Lowest level of a polyomino of 13 squares with free, repulsive and attractive walls

A · · · ·
B C D E F
G H · · ·
I J · · ·
K L M · ·

In the union of these 13 unit squares, a particle has the energy ∫|∇ψ|² + ∮αψ², so that ∂ψ/∂n + αψ = 0 on the boundary. Here α = −1.5 along the right of A; α = 1 along the top of M; and α = 0 (free, or Neumann) on every other wall. Bound the lowest eigenvalue λ, in the continuum, and decide its sign. Then bound the probabilities of some well-occupied squares.

Bounds, including those on probabilities, are rounded outwards (lower ones down, upper ones up). Gaps and the probabilities' ranges come from the printed numbers.

A constant ψ gives λ ≤ (1×1 − 1.5×1)/13 = −1/26. Along a straight run of squares, the energy per unit probability is at least the lowest level of an interval with the same length and end coefficients.

direction | runs | length | α at the ends | level ≥
along x | A | 1 | −1.5, 0 | −2.631
along x | BCDEF | 5 | 0, 0 | 0
along x | GH, IJ | 2 | 0, 0 | 0
along x | KLM | 3 | 0, 0 | 0
along y | ABGIK | 5 | 0, 0 | 0
along y | CHJL | 4 | 0, 0 | 0
along y | D, E, F | 1 | 0, 0 | 0
along y | M | 1 | 0, 1 | 0.740

No square's two runs are cheaper than A's, so slicing gives λ ≥ −2.631.

From above, try a piecewise bilinear ψ with these corner values:

 6 18  ·  ·  ·  ·
 6  6  1  0  0  0
 2  2  1  0  0  0
 1  1  1  ·  ·  ·
 0  0  0  0  ·  ·
 0  0  0  0  ·  ·

Summed over A to M, ∫|∇ψ|² = (576 + 96 + 94 + 6 + 0 + 0 + 6 + 4 + 6 + 6 + 0 + 0 + 0)/6 = 397/3 and ∫ψ² = (3168 + 624 + 268 + 12 + 0 + 0 + 84 + 58 + 12 + 12 + 0 + 0 + 0)/36 = 2119/18. The integral of ψ² is 156 where α = −1.5 and 0 where α = 1. So λ ≤ −1830/2119 ≤ −0.8636.

Hersch's method gives each shared edge its own number p, and adds p∫ψ² over that edge to the energy on one side and −p∫ψ² on the other, which changes nothing in total. Each square then separates into intervals with these Robin coefficients at their ends (α at walls), and λ is at least the lowest square's level. The table gives each interval's two coefficients and its ground state, with rounded constants and coordinates measured within the square, and adds up the exact levels, each rounded down.

square | x ends: ground state | y ends: ground state | level ≥
A | (0, −1.5): cosh(1.62x) | (1.6, 0): cos(1.01(1−y)) | −2.631 + 1.016 = −1.615
B | (0, 1.5): cos(0.988x) | (1.4, −1.6): cosh(1.61y + 1.3) | 0.976 − 2.589 = −1.613
C | (−1.5, 1.2): cosh(1.52(1−x) + 1.1) | (1, 0): cos(0.860(1−y)) | −2.302 + 0.740 = −1.562
D | (−1.2, 1.2): exp(−1.2x) | (0, 0): 1 | −1.440
E | (−1.2, 1): cosh(1.22(1−x) + 1.2) | (0, 0): 1 | −1.491
F | (−1, 0): cosh(1.20(1−x)) | (0, 0): 1 | −1.440
G | (0, 0.5): cos(0.653x) | (1.3, −1.4): cosh(1.41y + 1.6) | 0.426 − 1.979 = −1.553
H | (−0.5, 0): cosh(0.772(1−x)) | (1.2, −1): sinh(0.970y + 1.1) | −0.596 − 0.941 = −1.537
I | (0, 0.2): cos(0.433x) | (1.1, −1.3): cosh(1.32y + 1.2) | 0.187 − 1.735 = −1.548
J | (−0.2, 0): cosh(0.463(1−x)) | (1.4, −1.2): sinh(1.18y + 1.2) | −0.215 − 1.395 = −1.610
K | (0, 0.1): cos(0.311x) | (0, −1.1): cosh(1.28y) | 0.096 − 1.647 = −1.551
L | (−0.1, 1.3): cos(0.868x + 0.11) | (0, −1.4): cosh(1.54y) | 0.752 − 2.360 = −1.608
M | (−1.3, 0): cosh(1.45(1−x)) | (0, 1): cos(0.860y) | −2.106 + 0.740 = −1.366

Hence λ ≥ −1.615, set by A. Subdividing tightens this. Each row below uses the optimal p on its grid for the lower bound, and Rayleigh–Ritz with piecewise biquadratic functions for the upper one. The best trial state's kinetic energy is 2.01. Graded parts grow as 1:3:5:… from both ends.

parts per side | numbers p | functions | lower | upper | gap/kinetic energy | time
1 | 15 | 75 | −1.612 | −1.390 | 11% | 10 ms
2 equal | 82 | 253 | −1.526 | −1.431 | 4.7% | 20 ms
4 graded | 372 | 921 | −1.475 | −1.448 | 1.3% | 60 ms
8 graded | 1576 | 3505 | −1.4585 | −1.4517 | 0.34% | 0.2 s
16 graded | 6480 | 13665 | −1.4540 | −1.4522 | 0.090% | 0.9 s

The attraction pulls λ below zero, which the constant trial state is the first to prove.

Add a potential ±v where the ground state has probability P. As a trial state it gives λ(±v) ≤ λ ± vP, so with λ ≤ −1.4522, Hersch's lower bounds on λ(+v) and λ(−v) confine P.

place | v | λ(+v) ≥ | λ(−v) ≥ | proved range of P | best trial state
A | 0.5 | −1.0260 | −1.8992 | 85.2% to 89.4% | 87.5%
B | 0.5 | −1.4129 | −1.5031 | 7.8% to 10.2% | 9.0%